Two-photon Rabi model with a Kerr term: can a converged truncation be trusted?

A doublet (σz = ±1, σ₊ = σ₋† = |↑⟩⟨↓|) couples to an untruncated oscillator a. In units of a's quantum,
H = a†a + 6σz + 0.0001a†²a² + 0.51(a² + a†²)(σ₊ + σ₋).
Among the states that H connects to |0,↓⟩ (no quanta), the lowest level seems to settle when a few are kept. Is that plateau the sector's ground energy?

Bounds are rounded outwards (lower ones down, upper ones up). Gaps and percentages come from the printed numbers, and the percentage for the plateau is rounded up.

a²σ₊ annihilates |0,↓⟩, and a†²σ₊ and a†²σ₋ alternately generate |0,↓⟩, |2,↑⟩, |4,↓⟩, |6,↑⟩, |8,↓⟩, …. In this chain d(n) = ⟨n|H|n⟩ and β(n) = ⟨n−1|H|n⟩², counting sites from 0.
|4j,↓⟩: d(2j) = 4j − 6 + 0.0001(4j)(4j−1) = 0.0016j² + 3.9996j − 6, β(2j) = 0.2601(4j)(4j−1).
|4j+2,↑⟩: d(2j+1) = (4j+2) + 6 + 0.0001(4j+2)(4j+1) = 0.0016j² + 4.0012j + 8.0002, β(2j+1) = 0.2601(4j+2)(4j+1).
Thus d = −6, 8.0002, −1.9988, 12.003, 2.0056, 16.009, 6.0132, 20.0182, … and β = 0, 0.5202, 3.1212, 7.803, 14.5656, 23.409, 34.3332, 47.3382, ….

Cut after sites 1, 2, 3, 4, 6 and 8, the chain gives the upper bounds −6.03705851, −6.03921032, −6.03948490, −6.03951992, −6.03952714 and −6.03952743.

Further along, a flat wave of alternating sign has about this energy:
n | (d(n) + d(n+1))/2 | β(n+1) | β(n+2) | mean d minus both √β
2 | 5.0021 | 7.803 | 14.5656 | −1.61
4 | 9.0073 | 23.409 | 34.3332 | −1.69
10 | 21.0421 | 120.1662 | 143.5752 | −1.90
20 | 41.1641 | 447.8922 | 492.1092 | −2.18
40 | 81.6481 | 1727.5842 | 1813.4172 | −2.50
100 | 205.0201 | 10560.5802 | 10771.2612 | −1.53
200 | 417.0401 | 41928.6402 | 42347.4012 | 6.49
400 | 865.0801 | 167088.7602 | 167923.6812 | 46.5

For any weight q > 0, a link can lower the energy by at most qψ(n)² + (β/q)ψ(n−1)², by a completed square. So H ≥ diag R, with R(n) = d(n) − q(n) − β(n+1)/q(n+1) and q(0) = 0. The weights q(2j) = 0.5(4j) and q(2j+1) = 0.51(4j+2) give
R(2j) = 0.0016j² + 3.9996j − 6 − 0.5(4j) − 0.51(4j+1) = 0.0016j² − 0.0404j − 6.51,
R(2j+1) = 0.0016j² + 4.0012j + 8.0002 − 0.51(4j+2) − 0.5202(4j+3) = 0.0016j² − 0.1196j + 5.4196.
So the lowest energy is E ≥ R(26) = −6.7648.

Now keep up to 67 sites exact. Positive Schur pivots on those sites prove each lower bound. With S = d(0) − E ≈ 0.0395:
last site kept | lower (pivots) | upper (chain cut there) | gap/S | time
8 | −6.77 (tail) | −6.03 | 19 | 5 ms
16 | −6.77 (tail) | −6.03 | 19 | 6 ms
26 | −6.77 (tail) | −6.03 | 19 | 7 ms
39 | −6.68 (tail) | −6.03 | 16 | 8 ms
52 | −6.44 (tail) | −6.03 | 10 | 10 ms
66 | −6.0395274551 | −6.0395274550 | 2.5e-9 | 8 ms
(tail): set by the least R further out.

So the plateau is the lowest level, to within 0.00007% of S. The last trial state peaks on site 0, |0,↓⟩, with ⟨a†a⟩ ≈ 0.00915 and ⟨σz⟩ ≈ −0.994 (uncertified). The first bound is short by 1836% of S.